Second-order perturbation theory made rigorous: a lower bound on the ³P° energy of Hf⁶⁴⁺

In Hf⁶⁴⁺, N = 8 electrons move around a fixed nucleus of charge Z = 72. In atomic units their nonrelativistic Hamiltonian is H = Σ h_i + Σ 1/r_ij, with h = −½∇² − Z/r and the second sum over the 28 pairs. We bound E, the lowest energy with total spin S = 1, orbital angular momentum L = 1 and odd parity, in the continuum and not just in a basis set. H conserves those and the z components of S and L, so we fix them all. States and levels of H always mean those of this sector. Working is shown rounded, but the final bounds have been verified in interval arithmetic from the exact integrals. Bounds on E are rounded outwards, and the windows between them come from the printed numbers. Some other working uses unrounded values, so its last digits may not match, and a number printed as zero may only be small.

Shells and pairs
The levels of h are −Z²/2n², which is −2592 for the K shell (1s) and −648 for the L shell (2s and 2p). Call everything orthogonal to them external, or X. There h ≥ −Z²/18 = −288.0. The lowest occupation of the shells is K²L⁶, with a one-electron energy of −(7/4)Z² = −9072. Its only ³P° term comes from the configuration 1s² 2s 2p⁵. Call it Φ. Here are the hydrogenic pair states ψ, with the mean number of pairs that Φ has in each. The last column is the squared norm of the part of ψ/r₁₂ in which both electrons are external.
pair | number | ⟨r₁₂⟩ | ⟨1/r₁₂⟩ | both external
1s² ¹S | 1 | 0.03038 | 45.00 | 993
1s2s ¹S | 1/2 | 0.08570 | 16.69 | 189
1s2s ³S | 3/2 | 0.08697 | 13.53 | 5.12
1s2p ¹P° | 5/2 | 0.07095 | 18.71 | 97.9
1s2p ³P° | 15/2 | 0.07474 | 16.25 | 22.7
2s² ¹S | 0 | 0.1176 | 10.83 | –
2s2p ¹P° | 1 | 0.09342 | 13.78 | 66.5
2s2p ³P° | 4 | 0.1237 | 9.562 | 8.25
2p² ¹S | 2/3 | 0.09489 | 15.61 | 170
2p² ³P | 6 | 0.1003 | 11.81 | 18.7
2p² ¹D | 10/3 | 0.09811 | 13.33 | 66.6
The pairs 2s² ¹S and 2p² ¹S have the same symmetry. The element between them is 0.02622 for r₁₂.

The upper bound
Summed over the pairs, the repulsion is 45.00 + (1/2)·16.69 + (3/2)·13.53 + (5/2)·18.71 + (15/2)·16.25 + 13.78 + 4·9.562 + (2/3)·15.61 + 6·11.81 + (10/3)·13.33 = 420.1, so the hydrogenic state has the energy −8651.9. With Z − q in place of Z in its orbitals, it has −(7/4)(Z² − q²) + 5.834(Z − q). That is least at q = 1.67, and gives E ≤ −8656.8. Hydrogenic orbitals with the separate charges 71.6 for 1s, 70.1 for 2s and 68.7 for 2p, made orthogonal in order of n, give E ≤ −8659.8.

Floors under the other states
Bazley's inequality says that 1/r₁₂ ≥ Π(Π r₁₂ Π)⁻¹Π for any projector Π on pair states. For each pair we may choose Π according to where the other electrons are, since that commutes with everything that acts on the pair. Take Π to project on the KK, KL or LL pair states, whichever makes the number of K electrons 2. The resulting Hamiltonian conserves the occupation of the shells. With two K electrons, each pair within the K and L shells keeps a repulsion of 1/⟨r₁₂⟩. The exception is 2s² ¹S with 2p² ¹S, whose 2 × 2 matrix has to be inverted. That gives them 9.064 and 11.23, with −2.504 between them. All other pairs keep nothing.

In K²L⁵X, the K and L electrons must have spin 1/2 or 3/2. Of such terms, 1s² 2s² 2p³ ⁴S° keeps the least repulsion, 32.91 + 11.67 + 3·11.50 + (3/2)·14.09 + (9/2)·13.38 + 9.064 + (3/2)·10.70 + (9/2)·8.084 + 3·9.974 = 251.8. In the same way, each other occupation that occurs in the sector has a floor under its energy.
occupation | one-electron energy ≥ | lowest term | repulsion kept | floor
K²L⁵X | −8712.0 | 1s² 2s² 2p³ ⁴S° | 251.8 | −8460.2
K²L⁴X² | −8352.0 | 1s² 2s² 2p² with 1s² 2p⁴ ³P | 187.2 | −8164.8
KL⁷ | −7128.0 | – | 0 | −7128.0
KL⁶X | −6768.0 | – | 0 | −6768.0
KL⁵X² | −6408.0 | – | 0 | −6408.0
L⁷X | −4824.0 | – | 0 | −4824.0
L⁶X² | −4464.0 | – | 0 | −4464.0
Of the remaining occupations that symmetry doesn't rule out, K²L³X³ has the lowest floor, −7859.6.
Φ itself keeps a repulsion of 335.9, for an energy of −8736.1. So far, then, E ≥ −8736.1.

Treating Φ exactly
We needn't give up any repulsion in Φ. Let μ = ⟨Φ|H|Φ⟩ = −8651.9, and let R = (H − μ)Φ be the residual. Divide the states orthogonal to Φ into parts, such that H is at least the operator that equals μ + g_c on part c, and let w_c be the squared norm of R in that part. For a state aΦ + Σ χ_c, completing the square in each χ_c gives
⟨H − μ + x⟩ ≥ x|a|² + Σ [2 Re(a⟨χ_c|R⟩) + (x + g_c)|χ_c|²] ≥ [x − Σ w_c/(x + g_c)]|a|².
So E ≥ μ − x whenever every x + g_c is positive and x ≥ Σ w_c/(x + g_c). This is the Feshbach–Schur, or Löwdin, bound. Each gap g_c is a floor less μ.

Since Φ is an eigenstate of Σ h_i, R is just the part of (Σ 1/r_ij)Φ that is orthogonal to Φ. Its weight in K²L⁴X² is 66.5 + 4·8.25 + (2/3)·170 + 6·18.7 + (10/3)·66.6 = 547. Its weight in K²L⁵X can be estimated from the spherical mean Y(r) of the potential that an outer electron feels from the others. The external part of Y times its orbital has a squared norm of ⟨Y²⟩ less the part within K and L, which is 9022 − 8101 = 921 for 2s and 10680 − 9791 = 890 for 2p. That adds up to 5370 over the outer electrons, and with exchange and the other moves it is 4587. Its whole squared norm is the variance σ² = 7354, and the lowest gap is g = 191.8. Temple's inequality would give x = σ²/g = 38.3. Our inequality with a single part needs x(x + 191.8) = 7354, or x = 32.8. But not all of R lies at the lowest floor. With one part for each occupation, x = 23.3:
part | weight w | gap g | w/(x + g)
K²L⁵X | 4587 | 191.8 | 21.3
K²L⁴X² | 547 | 487.1 | 1.1
KL⁷ | 144 | 1524 | 0.1
KL⁶X | 547 | 1884 | 0.3
KL⁵X² | 517 | 2244 | 0.2
L⁷X | 19.2 | 3828 | 0.0
L⁶X² | 993 | 4188 | 0.2

Step 1
We can divide a part further by the hydrogenic shell n of its external electrons, counting the continuum as n = ∞. Beyond shell n, each has h ≥ −Z²/2(n + 1)². At each step we try separating the next shell wherever we can, as far as n = 4 for one external electron and n = 3 for two.

Fixing the angular momentum l of a lone external electron fixes the parity of the others and limits their L, which can rule out their lowest term. In each part of K²L⁵X that isn't yet divided by l, we try separating the l with the most weight among those that would raise the floor.

The Hamiltonian H′ behind the floors discards D = H − H′ ≥ 0, whose mean in Φ is Δ = 420.1 − 335.9 = 84.1. With P = |Φ⟩⟨Φ|, our bound amounts to dropping (1 − P)D(1 − P). If we drop (1 − τP)D(1 − τP) instead, R is multiplied by τ, and Φ loses (1 − τ)²Δ. Writing s = Σ w_c/(x + g_c), the condition becomes x ≥ (1 − τ)²Δ + τ²s, which at the best τ is x ≥ sΔ/(s + Δ).

Of the seven divisions that we try, we list the best two.
try | x falls by
separate n = 3 in K²L⁵X | 4.7
separate l = 1 in K²L⁵X | 0.5
use the discarded repulsion | 4.7
So we use the discarded repulsion. Then x = 18.5, with s = 23.7.

Step 2
Of the seven divisions that we try, we list the best three.
try | x falls by
separate n = 3 in K²L⁵X | 3.2
separate l = 1 in K²L⁵X | 0.3
separate n = 3 in K²L⁴X² | 0.2
So we separate n = 3 in K²L⁵X. Then x = 15.3, with:
part | weight w | gap g | w/(x + g)
K²L⁵X with n = 3 for X | 1663 | 191.8 | 8.0
K²L⁵X with n ≥ 4 for X | 2924 | 317.8 | 8.8

Step 3
The floors don't need any repulsion in Φ. So where Π would put a pair's electron back in the L shell to make K²L⁶, we can instead project on pairs with that electron in shell n = 3. The largest eigenvalue of r₁₂ is under 13.62/Z with a K partner and 16.81/Z with an L partner, so that shell's floor in K²L⁵X rises by 72(2/13.62 + 5/16.81) = 32.0. But Φ then keeps only its KK repulsion, so Δ grows to 387.1.

Of the eight divisions that we try, we list the best three.
try | x falls by
separate l = 1 in K²L⁵X with n = 3 for X | 0.1
separate n = 4 in K²L⁵X | 0.7
separate n = 3 in K²L⁴X² | 0.2
let the n = 3 electron of K²L⁵X feel the repulsion | −1.5
So we separate n = 4 in K²L⁵X. Then x = 14.6, with:
part | weight w | gap g | w/(x + g)
K²L⁵X with n = 4 for X | 459 | 317.8 | 1.4
K²L⁵X with n ≥ 5 for X | 2465 | 376.1 | 6.3

Step 4
Of the eight divisions that we try, we list the best three.
try | x falls by
separate l = 1 in K²L⁵X with n = 3 for X | 0.1
separate l = 1 in K²L⁵X with n ≥ 5 for X | 0.1
separate n = 3 in K²L⁴X² | 0.2
let the n = 3 electron of K²L⁵X feel the repulsion | −1.2
We keep a try only if it lowers x by at least 0.2, before rounding. Here none does, so we stop.

The proof
Take x = 14.7. The lowest gap of any state is 191.8, so every x + g_c is positive, and Σ w_c/(x + g_c) = 1662.8/206.49 + 459.10/332.49 + 2464.7/390.81 + 546.98/501.80 + 143.87/1538.6 + 547.39/1898.6 + 517.05/2258.6 + 19.213/3842.6 + 993.17/4202.6 = 17.68. With Δ = 84.14, that makes sΔ/(s + Δ) = 14.61 ≤ x. So E ≥ μ − 14.7, with μ ≥ −8652.0.

Result
−8666.7 ≤ E ≤ −8659.8. The window of 6.9 is 1.6% of the hydrogenic state's repulsion, where Bazley's inequality alone left 76.3. For comparison, we try the hydrogenic states of four other terms, each at its best q. Two come out below our window, and the higher of those is 1s² 2s² 2p⁴ ¹D. It has a repulsion of 5.683Z, so with q = 1.62 its energy is at most −8667.4. That proves that the lowest ³P° state lies at least 0.7 above the lowest ¹D state.